Inner projections for two electrons in a three-dimensional trap, with truncated Coulomb repulsion

Two electrons in ℝ³ have H = ½(p₁² + p₂² + r₁² + r₂²) + V in oscillator units, with V = 5/(2 + r) at distance r. E is the second level with relative angular momentum 1 (a triplet) and an unexcited centre of mass.

Bounds are rounded outwards (lower ones down, upper ones up). Gaps come from the printed numbers.

Write the state as f(r) times the free r exp(−r²/4). On f, H = 4 + K + V, and means ⟨…⟩ have the weight r⁴ exp(−r²/2). Here Krᵏ = k rᵏ − k(k + 3) rᵏ⁻², so Kr² = −10 + 2r² and Kr³ = −18r + 3r³. Its levels are 0, 2, 4, 6, … ⟨Krᵏ⟩ = 0 and ⟨r⟩ = μ = (8/3)√(2/π) ≈ 2.127692 give ⟨r²⟩ = 5, ⟨r³⟩ = 6μ, ⟨r⁴⟩ = 35, ⟨r⁵⟩ = 48μ, ⟨r⁶⟩ = 315 and ⟨r⁷⟩ = 480μ.

Schwarz's inequality gives V ≥ |g⟩⟨g|/⟨g²/V⟩ for any g. Choosing g = (K − ε)f makes this weaker repulsion solvable: it lifts as many of K's levels above ε as the quadratic form G = ⟨fg⟩ + ⟨g²/V⟩ has negative directions. Try f = 1 − (1/5)r², with Kf = 2 − (2/5)r² and 1/V = (2 + r)/5:
⟨f²⟩ = ⟨1 − (2/5)r² + (1/25)r⁴⟩ = 1 − 2 + 7/5 = 2/5
⟨(2 + r)f²⟩ = ⟨2 + r − (4/5)r² − (2/5)r³ + (2/25)r⁴ + (1/25)r⁵⟩ = 4/5 + (13/25)μ.
So G ≈ 0.38128(ε − 2)² − 0.40000(ε − 2), negative from 2.000 to 3.049. Hence E − 4 ≥ 3.049.

At ε = 3.114, one of two levels must be lifted:
f = 1 − 0.087r² − 0.038r³
g = −2.244 + 0.684r + 0.096918r² + 0.004332r³
⟨fg⟩ ≈ ⟨−2.244 + 0.684r + 0.292146r² + 0.030096r³ − 0.034423866r⁴ − 0.004059768r⁵ − 0.000164616r⁶⟩ ≈ −0.615029
⟨g²/V⟩ ≈ ⟨2.0142144 − 0.2208096r − 0.60080319r² + 0.051834326r³ + 0.028756071r⁴ + 0.003399734r⁵ + 0.000175446r⁶ + 3.7532448×10⁻⁶r⁷⟩ ≈ 0.614882.
G ≈ −0.000147 < 0, so E − 4 ≥ 3.114. Bazley's projection on 2, 3, 4, 8 and 16 of K's eigenfunctions gives 3.090, 3.1105, 3.1134, 3.11478 and 3.114908.

Building f from the first n of 1, r², r³, …, with Rayleigh–Ritz in the same, encloses E − 4. Gaps are relative to V's shift of this level, about 1.11.
n | lower | upper | gap | time
3 | 3.114848 | 3.114941 | 0.0084% | 10 ms
4 | 3.114899 | 3.114924 | 0.0023% | 20 ms
6 | 3.11491953 | 3.11492021 | 6.1×10⁻⁵% | 20 ms
8 | 3.114920131 | 3.114920151 | 1.8×10⁻⁶% | 30 ms
So 7.114920131 ≤ E ≤ 7.114920151.